¹⁹N in the p1/2–s1/2–d5/2 shell model with pairing and quadrupole forces, spin 3/2

¹⁹N is modelled as one proton and six neutrons outside an inert ¹²C core, in the finite basis of the orbits 0p1/2, 1s1/2 and 0d5/2 at ε = 0, 3.1 and 3.9 MeV. They interact only through isovector pairing of time-reversed states, with G = 1 MeV (so that a J = 0 pair in one orbit gains (j + ½)G), and the force −0.2 MeV·(r₁r₂/b²)² P₂(cos θ₁₂) between distinct nucleons, for oscillator orbitals of length b. Bound E, the lowest of the 58 levels with spin I = 3/2 and either parity.

After allowing for any numerical error, bounds are rounded outwards (lower ones down, upper ones up). Gaps come from the printed numbers.

Diagonal elements of the interaction V, in MeV:
p1/2–p1/2, J = 0, 1: −1.00, 0
p1/2–s1/2, J = 0, 1: 0, 0 (T = 0) and 0, 0 (T = 1)
p1/2–d5/2, J = 2, 3: 0, 0 (T = 0) and 0, 0 (T = 1)
s1/2–s1/2, J = 0, 1: −1.00, 0
s1/2–d5/2, J = 2, 3: 0.08, −0.40 (T = 0) and −0.08, 0.40 (T = 1)
d5/2–d5/2, J = 0…5: −3.56, −0.37, −0.06, 0.23, 0.28, −0.20
Between J = 0 pairs in p1/2, s1/2, d5/2, V ≈ [−1.00, −1.00, −1.73; −1.00, −1.00, −2.42; −1.73, −2.42, −3.56].

Average over all determinants of protons (p1/2)¹, neutrons (p1/2)² (s1/2)² (d5/2)². Pair counts times means of the unrounded V, isospin 0 then 1, are 1.5·0 + 1.5·(−1.000) for p1/2–p1/2, 1·(−1.000) for s1/2–s1/2, 4·0.200 for s1/2–d5/2 and 1·(−0.088) for d5/2–d5/2, with a mean of 0 for the other 12 pairs. With Σε = 14, this centroid, taken without regard to spin, is 12.21.

H is the sum over 21 pairs of V + (ε₁ + ε₂)/6, whose lowest eigenvalues, with their (J, T), are at least −4.837 (0⁺, 1), −0.001 (1⁺, 0), 0.037 (0⁺, 1) and 0.447 (3⁺, 0). So E ≥ 21·(−4.837) ≥ −101.58. By Sasaki's bound one pair state holds at most (7 − 1)/2 = 3 pairs, so filling the multiplets gives E ≥ 9·(−4.837) + 9·(−0.001) + 3·0.037 ≥ −43.44.

Minimizing ⟨H⟩ over two-body density matrices that obey necessary conditions gives a lower bound. Coupled to good angular momentum, the matrix has 30 entries, with ⟨I²⟩ = 15/4 (which fixes the spin only on average) and ⟨T²⟩ ≥ 35/4. D, Q and G require ⟨O†O⟩ ≥ 0 for O = aa, a†a† and a†a, and T1 and T2 require ⟨O†O + OO†⟩ ≥ 0 for a†a†a† and a†a†a, in blocks labelled by the rank, parity and isospin of O. Where a row's optimum clearly violates a block not yet imposed, one is named. The last row gives up isospin averaging, to fix exactly Z = 1 valence proton.
conditions | blocks, largest size | E ≥ | gap | violated eigenvalue | time
D | 16, 3 | −57.91 | 1174% | G(1⁺, 0): −3.9 | 20 ms
DQ | 32, 3 | −54.46 | 1115% | G(0⁻, 0): −2.5 | 30 ms
DG | 36, 3 | 3.35 | 127% | T2(1/2⁻, 1/2): −0.24 | 40 ms
DQG | 52, 3 | 3.35 | 127% | T2(1/2⁻, 1/2): −0.24 | 50 ms
+T1 | 75, 8 | 3.38 | 126% | T2(1/2⁻, 1/2): −0.24 | 90 ms
+T2 | 102, 24 | 4.65 | 105% | – | 0.3 s
+sharp Z | 110, 48 | 6.37 | 75% | – | 2 s
From above, diagonalization in the better parity sector (138 states, 60 ms) gives 10.78. So 6.37 ≤ E ≤ 10.78 MeV, with the lower bound from the +sharp Z row, whose own certificate isn't printed. Gaps to that upper bound are shares of 5.85 MeV, the depth of V's lowest eigenvalue.

In the trial state, the DQG certificate's squares make up its gap of 7.43 MeV (G 96%, D 4%). Of its 20 G blocks, these matter most. Listed, from unrounded values, are the lowest eigenvalue at the DQ optimum, the MeV lost if the block is dropped, its squares' value in the trial state, and the main transitions in its leading square.
block | eigenvalue | loss | value | transitions
(1⁺, 0) | −2.50 | 6.5 | 1.79 | 89% p1/2→p1/2, 7% d5/2→d5/2, 4% s1/2→s1/2
(3⁺, 0) | −0.91 | 3.1 | 2.28 | 50% d5/2→s1/2, 31% s1/2→d5/2, 19% d5/2→d5/2
(3⁻, 0) | −0.91 | 1.8 | 0.38 | 90% d5/2→p1/2, 10% p1/2→d5/2
(2⁻, 0) | −0.91 | 1.5 | 0.39 | 90% d5/2→p1/2, 10% p1/2→d5/2
(1⁻, 0) | −2.50 | 1.2 | 0.18 | 90% s1/2→p1/2, 10% p1/2→s1/2
(2⁺, 0) | −0.91 | 1.1 | 0.46 | 58% d5/2→s1/2, 42% s1/2→d5/2
(0⁻, 0) | −2.50 | 0.90 | 0.03 | 93% s1/2→p1/2, 7% p1/2→s1/2
(5⁺, 0) | −0.30 | 0.62 | 0.86 | 100% d5/2→d5/2

The orbits' occupations (uncertified), and the number of pairs in the fullest J = 0 isotriplet:
optimum | p1/2 | s1/2 | d5/2 | pairs
DQ | 2.00 | 2.00 | 3.00 | 15.25
DQG | 2.00 | 1.62 | 3.38 | 2.40
+T1 | 1.99 | 1.59 | 3.42 | 2.39
+T2 | 2.53 | 1.57 | 2.91 | 2.08
diagonalization | 2.94 | 1.28 | 2.78 | 1.47

The lowest level of each of these spins, with the same H, has these two lower bounds and upper bound:
I | DQG | +T2, proton number fixed exactly | E ≤
1/2 | 3.13 | 5.91 | 5.93
3/2 | 3.35 | 6.37 | 10.78
5/2 | 3.72 | 7.25 | 9.62
7/2 | 4.26 | 8.54 | 11.39
9/2 | 5.00 | 10.31 | 11.39
11/2 | 6.22 | 12.56 | 14.70
13/2 | 7.88 | 15.33 | 15.76
Above the I = 1/2 level, I = 5/2 lies at 1.32 to 3.71, I = 3/2 lies at 0.44 to 4.87 and I = 7/2 lies at 2.61 to 5.48 MeV, and I = 9/2, 11/2 and 13/2 lie above it too. A mixture of the I = 1/2 and 13/2 trial states has the same ⟨I²⟩ as I = 3/2 and an energy of at most 6.55, so no further positivity condition could lift that spin's bound above that energy.